A pentagon in the magnetic field B = 4

The vertices are (0, 0), (3, 1), (2, 3), (1, 3) and (0, 2). Bound the lowest eigenvalue λ₁ of the continuum (−i∇ − A)², with curl A = B and hard walls.

Bounds, including that on |A|, are rounded outwards (lower ones down, upper ones up). Percentages come from the printed bounds.

The flux is 4×6/2π = 3.82 quanta. Take A = B(0.1x − 0.5y + 0.6, 0.5x − 0.1y − 0.6).

corner | A/B | squared
(0, 0) | (0.6, −0.6) | 0.72
(3, 1) | (0.4, 0.8) | 0.8
(2, 3) | (−0.7, 0.1) | 0.5
(1, 3) | (−0.8, −0.4) | 0.8
(0, 2) | (−0.4, −0.8) | 0.8

So |A| ≤ 0.895B, and by the triangle inequality no √λₙ moves faster than 0.895 per unit of B. If the bound so carried for level n exceeds Ritz value n − 1, Lehmann–Goerisch restores tight lower bounds below n. Each step thus spends at least one level. At B = 0, where Lehmann–Goerisch starts the chain from Liu's bound on a higher level, 3.3427 ≤ λ₁ ≤ 3.3429. Each row carries one bound to the next field, checks it against the Ritz value below it, and encloses λ₁ there.

at the old B | new B | carried bound | Ritz | λ₁
λ₂₇ ≥ 67.30 | 0.02 | (√67.30 − 0.0179)² ≥ 67.00 | λ₂₆ ≤ 65.76 | 3.342 to 3.343
λ₂₅ ≥ 63.53 | 0.06 | (√63.53 − 0.0358)² ≥ 62.96 | λ₂₄ ≤ 61.53 | 3.343 to 3.344
λ₂₃ ≥ 60.37 | 0.3 | (√60.37 − 0.2148)² ≥ 57.07 | λ₂₂ ≤ 56.46 | 3.351 to 3.352
λ₂₂ ≥ 55.89 | 0.36 | (√55.89 − 0.0537)² ≥ 55.08 | λ₂₁ ≤ 54.44 | 3.354 to 3.356
λ₂₁ ≥ 54.04 | 0.52 | (√54.04 − 0.1432)² ≥ 51.95 | λ₂₀ ≤ 51.46 | 3.368 to 3.369
λ₂₀ ≥ 50.96 | 0.56 | (√50.96 − 0.0358)² ≥ 50.45 | λ₁₉ ≤ 49.78 | 3.372 to 3.373
λ₁₉ ≥ 49.41 | 0.68 | (√49.41 − 0.1074)² ≥ 47.91 | λ₁₈ ≤ 47.45 | 3.386 to 3.387
λ₁₈ ≥ 47.12 | 0.78 | (√47.12 − 0.0895)² ≥ 45.89 | λ₁₇ ≤ 45.39 | 3.399 to 3.400
λ₁₇ ≥ 45.09 | 0.92 | (√45.09 − 0.1253)² ≥ 43.42 | λ₁₆ ≤ 42.96 | 3.422 to 3.423
λ₁₆ ≥ 42.72 | 1.16 | (√42.72 − 0.2148)² ≥ 39.95 | λ₁₅ ≤ 39.78 | 3.468 to 3.469
λ₁₅ ≥ 39.47 | 1.32 | (√39.47 − 0.1432)² ≥ 37.69 | λ₁₄ ≤ 37.35 | 3.505 to 3.506
λ₁₄ ≥ 37.14 | 1.38 | (√37.14 − 0.0537)² ≥ 36.48 | λ₁₃ ≤ 36.20 | 3.520 to 3.521
λ₁₃ ≥ 36.05 | 1.7 | (√36.05 − 0.2864)² ≥ 32.69 | λ₁₂ ≤ 32.55 | 3.611 to 3.612
λ₁₂ ≥ 32.35 | 1.84 | (√32.35 − 0.1253)² ≥ 30.94 | λ₁₁ ≤ 30.82 | 3.657 to 3.658
λ₁₁ ≥ 30.57 | 2.12 | (√30.57 − 0.2506)² ≥ 27.86 | λ₁₀ ≤ 27.65 | 3.758 to 3.759
λ₁₀ ≥ 27.55 | 2.26 | (√27.55 − 0.1253)² ≥ 26.25 | λ₉ ≤ 26.03 | 3.813 to 3.814
λ₉ ≥ 25.91 | 2.6 | (√25.91 − 0.3043)² ≥ 22.90 | λ₈ ≤ 22.70 | 3.961 to 3.962
λ₈ ≥ 22.66 | 2.82 | (√22.66 − 0.1969)² ≥ 20.82 | λ₇ ≤ 20.60 | 4.067 to 4.068
λ₇ ≥ 20.55 | 3.1 | (√20.55 − 0.2506)² ≥ 18.34 | λ₆ ≤ 18.25 | 4.212 to 4.213
λ₆ ≥ 18.14 | 3.56 | (√18.14 − 0.4117)² ≥ 14.80 | λ₅ ≤ 14.70 | 4.475 to 4.476
λ₅ ≥ 14.66 | 3.74 | (√14.66 − 0.1611)² ≥ 13.45 | λ₄ ≤ 13.33 | 4.586 to 4.587
λ₄ ≥ 13.29 | 4 | (√13.29 − 0.2327)² ≥ 11.64 | λ₃ ≤ 9.545 | 4.75377 to 4.75384

After 22 steps with 586 quintic functions (7.1 s), 4.75377 ≤ λ₁ ≤ 4.75384, a width of 0.0050% of the magnetic shift, which is about 4.75384 − 3.3427 = 1.41114. Also 6.616 ≤ λ₂ ≤ 6.617 and 9.543 ≤ λ₃ ≤ 9.545. The Landau bound λ₁ ≥ B reaches 84% of λ₁, and the diamagnetic bound, which is the field-free 3.3427, reaches 70%. Uncertified, the field-free state has the position covariance C ≈ [0.204, 0.025; 0.025, 0.192], so its shift B² det C/tr C ≈ 1.56 in the best linear gauge is 1.11 times the true one.